Symmetry sectors of the spin-1/2 XXZ model on a trigonal bipyramid

The bonds ⟨ij⟩ are 1–2, 1–3, 1–4, 1–5, 2–3, 2–4, 2–5, 3–4, 3–5. H = Σ J [SᵢˣSⱼˣ + SᵢʸSⱼʸ + Δ SᵢᶻSⱼᶻ], in the sector whose total Sᶻ is N below its maximum. Enclose the lowest eigenvalue E₀, and find its symmetry, for
  (a) N = 2; J = 4 on 1–2, 1–3, 2–3 and 8 elsewhere; Δ = 1
  (b) N = 2; J = 4; Δ = 1/2
  (c) N = 2; J = 8 on 1–2, 1–3, 2–3 and 4 elsewhere; Δ = 2
  (d) N = 2; J = 4; Δ = 3

The distance from E₀ to the levels of any other sector is rounded down.

(a) Split the 10 states by their signs under the site swap (1 2)(4 5) and the site swap (1 2). In a sector, the amplitudes of a few configurations fix the rest, and each row below gives Hψ at one of them.

Sector (+ +), on ↓↓↑↑↑, ↓↑↓↑↑, ↓↑↑↓↑, ↑↑↓↓↑, ↑↑↑↓↓: [[−5, 4, 16, 0, 0], [2, −3, 8, 8, 0], [4, 4, 1, 2, 4], [0, 8, 4, −1, 4], [0, 0, 16, 8, −9]]. Its characteristic polynomial is x⁵ + 17x⁴ − 186x³ − 3802x² − 10055x + 14025 = (x − 15)(x − 1)(x + 5)(x + 11)(x + 17). The lowest root is −17.

Sector (+ −), on ↓↑↑↓↑: one level, −3.

Sector (− +), on ↓↑↑↓↑, ↑↑↓↓↑: [[1, 2], [4, −1]]. Each diagonal entry, less the sizes of the rest of its row, gives the start of a Gershgorin disc: −1, −5. So no level is below −5.

Sector (− −), on ↓↑↓↑↑, ↓↑↑↓↑: [[−7, 8], [4, −3]]. Gershgorin's discs start at −15, −7. So no level is below −15.

So E₀ = −17, in sector (+ +). Every level of the other sectors is at least 2.00 higher.

(b) Split the 10 states by their signs under the site swap (1 2)(4 5) and the site swap (1 2).

Sector (+ +), on ↓↓↑↑↑, ↓↑↓↑↑, ↓↑↑↓↑, ↑↑↓↓↑, ↑↑↑↓↓: [[−3/2, 4, 8, 0, 0], [2, 1/2, 4, 4, 0], [2, 2, 3/2, 2, 2], [0, 4, 4, −1/2, 2], [0, 0, 8, 4, −3/2]]. Its polynomial is x⁵ + (3/2)x⁴ − (165/2)x³ − (1263/4)x² + (1737/16)x + 603/32 = (x² + 6x + 3/4)(x³ − (9/2)x² − (225/4)x + 201/8). At x = −5.85 − u, x³ − (9/2)x² − (225/4)x + 201/8 is −(u³ + 22.05u² + 99.0675u + 0.0153…), which has no zero for u ≥ 0. The lowest root is −3 − √33/2 ≈ −5.8723.

Sector (+ −), on ↓↑↑↓↑: one level, −5/2.

Sector (− +), on ↓↑↑↓↑, ↑↑↓↓↑: [[3/2, 2], [4, −1/2]]. Gershgorin's discs start at −1/2, −9/2. So no level is below −9/2.

Sector (− −), on ↓↑↓↑↑, ↓↑↑↓↑: [[−7/2, 4], [2, −5/2]]. Its polynomial is x² + 6x + 3/4. The lowest root is −3 − √33/2 ≈ −5.8723.

So E₀ = −3 − √33/2 ≈ −5.8723, in sectors (+ +) and (− −). Every level of the other sectors is at least 1.37 higher.

(c) Split the 10 states by their signs under the site swap (1 2)(4 5) and the site swap (1 2).

Sector (+ +), on ↓↓↑↑↑, ↓↑↓↑↑, ↓↑↑↓↑, ↑↑↓↓↑, ↑↑↑↓↓: [[−8, 8, 8, 0, 0], [4, −4, 4, 4, 0], [2, 2, 0, 4, 2], [0, 4, 8, −4, 2], [0, 0, 8, 4, 0]]. Its polynomial is x⁵ + 16x⁴ − 48x³ − 1472x² − 4928x = x(x² − 4x − 56)(x² + 20x + 88). The factor x² + 20x + 88 first vanishes at −10 − 2√3 ≈ −13.46 and x² − 4x − 56 first vanishes at 2 − 2√15 ≈ −5.75. The lowest root is −10 − 2√3 ≈ −13.4641.

Sector (+ −), on ↓↑↑↓↑: one level, −8.

Sector (− +), on ↓↑↑↓↑, ↑↑↓↓↑: [[0, 4], [8, −4]]. Gershgorin's discs start at −4, −12. So no level is below −12.

Sector (− −), on ↓↑↓↑↑, ↓↑↑↓↑: [[−12, 4], [2, −8]]. Its polynomial is x² + 20x + 88. The lowest root is −10 − 2√3 ≈ −13.4641.

So E₀ = −10 − 2√3 ≈ −13.4641, in sectors (+ +) and (− −). Every level of the other sectors is at least 1.46 higher.

(d) Split the 10 states by their signs under the site swap (1 2)(4 5) and the site swap (1 2).

Sector (+ +), on ↓↓↑↑↑, ↓↑↓↑↑, ↓↑↑↓↑, ↑↑↓↓↑, ↑↑↑↓↓: [[−9, 4, 8, 0, 0], [2, −7, 4, 4, 0], [2, 2, −1, 2, 2], [0, 4, 4, −3, 2], [0, 0, 8, 4, −9]]. Its polynomial is x⁵ + 29x⁴ + 230x³ − 242x² − 8423x − 21291 = (x² + 16x + 47)(x³ + 13x² − 25x − 453). At x = −12 − u, x³ + 13x² − 25x − 453 is −(u³ + 23u² + 95u + 9). The lowest root is −8 − √17 ≈ −12.1231.

Sector (+ −), on ↓↑↑↓↑: one level, −5.

Sector (− +), on ↓↑↑↓↑, ↑↑↓↓↑: [[−1, 2], [4, −3]]. Gershgorin's discs start at −3, −7. So no level is below −7.

Sector (− −), on ↓↑↓↑↑, ↓↑↑↓↑: [[−11, 4], [2, −5]]. Its polynomial is x² + 16x + 47. The lowest root is −8 − √17 ≈ −12.1231.

So E₀ = −8 − √17 ≈ −12.1231, in sectors (+ +) and (− −). Every level of the other sectors is at least 5.12 higher.